Ground-state bootstrap of a triangle of double wells

On the whole of ℝ³, with ħ = 1, H = ½(p_x² + p_y² + p_z²) + V and
  V = −(x² + y² + z²) + (x⁴ + y⁴ + z⁴) + [(x² − y²)² + (y² − z²)²] + (x − z)².
Bound the ground energy E₀ on both sides.

Bounds, including derived ones, are rounded outwards (lower ones down, upper ones up). Widths and growth factors come from the printed numbers, and keep two significant digits.

Expanded, V = 2x⁴ − 2x²y² + 3y⁴ − 2y²z² + 2z⁴ − 2xz − y². The ground state is invariant under y → −y, (x, z) → (−x, −z) and (x, z) → (z, x). The partial derivatives of V are
  V_x = 8x³ − 4xy² − 2z
  V_y = −4x²y + 12y³ − 4yz² − 2y
  V_z = −4y²z + 8z³ − 2x
Stationarity, ⟨[H, O]⟩ = 0, gives
  O = xp_x: ⟨p_x²⟩ = 8⟨x⁴⟩ − 4⟨x²y²⟩ − 2⟨xz⟩
  O = yp_y: ⟨p_y²⟩ = −4⟨x²y²⟩ + 12⟨y⁴⟩ − 4⟨y²z²⟩ − 2⟨y²⟩
So E₀ = ⟨ε⟩, with ε = 6x⁴ − 6x²y² + 9y⁴ − 6y²z² + 6z⁴ − 4xz − 2y².

Every state has ⟨O†O⟩ ≥ 0, and the ground state also has ⟨O†[H, O]⟩ ≥ 0, as O cannot lower its energy. For O = ∂_x + W, with a polynomial W, these are ⟨P⟩ ≥ 0 and ⟨N⟩ ≥ 0, where
  P = xV_x + W² − W_x, N = ½V_xx − 2WV_x + 0.5|∇W|², and likewise in the other variables.

From below:
  O = ∂_x + 1.3x − 0.8z: P₁ = 8x⁴ − 4x²y² + 1.69x² − 4.08xz + 0.64z² − 1.3
  O = ∂_y + 0.8y: P₂ = −4x²y² + 12y⁴ − 4y²z² − 1.36y² − 0.8
  O = ∂_z − 0.8x + 1.3z: P₃ = −4y²z² + 8z⁴ + 0.64x² − 4.08xz + 1.69z² − 1.3
  ε − 0.5P₁ − 0.5P₂ − 0.5P₃ = 2x⁴ − 2x²y² + 3y⁴ − 2y²z² + 2z⁴ − 1.165x² + 0.08xz − 1.32y² − 1.165z² + 1.7
This equals 0.5 + vᵀGv, where the positive pivots of G's Gaussian elimination show that it is a sum of squares:
  v = (z², y², xz, x², 1), G = [2, −1, 0, −0.04, −0.5825; −1, 3, 0, −1, −0.66; 0, 0, 0.08, 0, 0.04; −0.04, −1, 0, 2, −0.5825; −0.5825, −0.66, 0.04, −0.5825, 1.2], pivots ≈ 2.0, 2.5, 0.080, 1.6, 0.039
Hence E₀ ≥ 0.5.

From above:
  O = ∂_x + 4x − 0.2z: N₄ = −64x⁴ + 3.2x³z + 32x²y² − 1.6xy²z + 12x² + 16xz − 2y² − 0.8z² + 8.02
  O = ∂_y + 5y: N₅ = 40x²y² − 120y⁴ + 40y²z² − 2x² + 38y² − 2z² + 11.5
  O = ∂_z − 0.2x + 4z: N₆ = −1.6xy²z + 3.2xz³ + 32y²z² − 64z⁴ − 0.8x² + 16xz − 2y² + 12z² + 8.02
  −ε − 0.12N₄ − 0.088N₅ − 0.12N₆ = 1.68x⁴ − 0.384x³z − 1.36x²y² + 0.384xy²z − 0.384xz³ + 1.56y⁴ − 1.36y²z² + 1.68z⁴ − 1.168x² + 0.16xz − 0.864y² − 1.168z² − 2.9368
This equals −4.3 + vᵀGv:
  v = (z², y², xz, x², 1), G = [1.68, −0.68, −0.192, −0.04, −0.584; −0.68, 1.56, 0.192, −0.68, −0.432; −0.192, 0.192, 0.08, −0.192, 0.08; −0.04, −0.68, −0.192, 1.68, −0.584; −0.584, −0.432, 0.08, −0.584, 1.3632], pivots ≈ 1.7, 1.3, 0.048, 0.92, 0.084
Hence E₀ ≤ 4.3.

Give weight 1 to x, y and z and weight 2 to each momentum. Both conditions, for all O up to a total weight, and stationarity, for products of two such O, form a semidefinite program in the moments. Its least and greatest ⟨H⟩ bound E₀, and its duals are checked exactly. The width between the bounds is relative to the zero-point energy, E₀ − min V ≈ 2.88.

constraints | free moments | lower | upper | width | seconds
⟨V⟩ with position moments only | 9 | −0.7501 | none | — | 0.04
weight 2, without ⟨O†[H, O]⟩ ≥ 0 | 9 | 0.61 | none | — | 0.05
weight 2 (13 operators) | 9 | 0.61 | 4.18 | 1.2 | 0.09
weight 3 (32 operators) | 22 | 2.102 | 2.42 | 0.11 | 0.2
weight 4 (71 operators) | 43 | 2.12787 | 2.142 | 0.0049 | 0.5
weight 5 (140 operators) | 81 | 2.1284228 | 2.12854 | 4.1×10⁻⁵ | 2
weight 6 (259 operators) | 137 | 2.12843166 | 2.12843249 | 2.9×10⁻⁷ | 16

Trial states give E₀ ≤ 2.205 (Hartree product) and E₀ ≤ 2.12843181 (24 oscillator states a variable). The bootstrap's upper bound passes the first at weight 4.

With constraints left out at weight 4, each bound's distance from the opposite end of the best interval, [2.12843166, 2.12843181], grows by the factor in brackets:

restriction | lower | upper
momenta appear in no product | 2.088 (×72) | 4.05 (×140)
no product of two momenta | 2.1258 (×4.7) | 2.148 (×1.4)
no O above weight 2 mixes three variables | 2.12775 (×1.2) | 2.143 (×1.1)
⟨O†O⟩ only to weight 3 | 2.106 (×40) | 2.30 (×13)
no O of weight 4 acts on y | 2.113 (×27) | 2.31 (×13)

The same constraints bound other means. The further columns are uncertified.

mean of | certified at weight 4 | a loose optimum at weight 2, without ⟨O†[H, O]⟩ ≥ 0 | Hartree product state
x² | [0.2657, 0.2694] | 0.5935 | 0.25
y² | [0.2645, 0.2705] | 0.62 | 0.26
x²y² | [0.0765, 0.0801] | 0.37 | 0.065
xz | [0.0669, 0.0709] | 0.35 | 0 within 10⁻⁴
x⁴ | [0.1859, 0.1889] | 0.3522 | 0.16
p_x² | [1.0457, 1.0527] | 0.65 | 1.04

The loose optimum has ⟨x⁴⟩/⟨x²⟩² = 1.00, as if |x| took a single value, while the true ratio is in [2.56, 2.68]. The variance of x is at least 0.265, so the dipole sum rule makes its polarizability at least 4 × 0.265² ≥ 0.280. The harmonic approximation min V + ½Σω, with min V ≈ −0.75 and ω ≈ 2, 3.46, 4, gives 3.98, which is provably too high.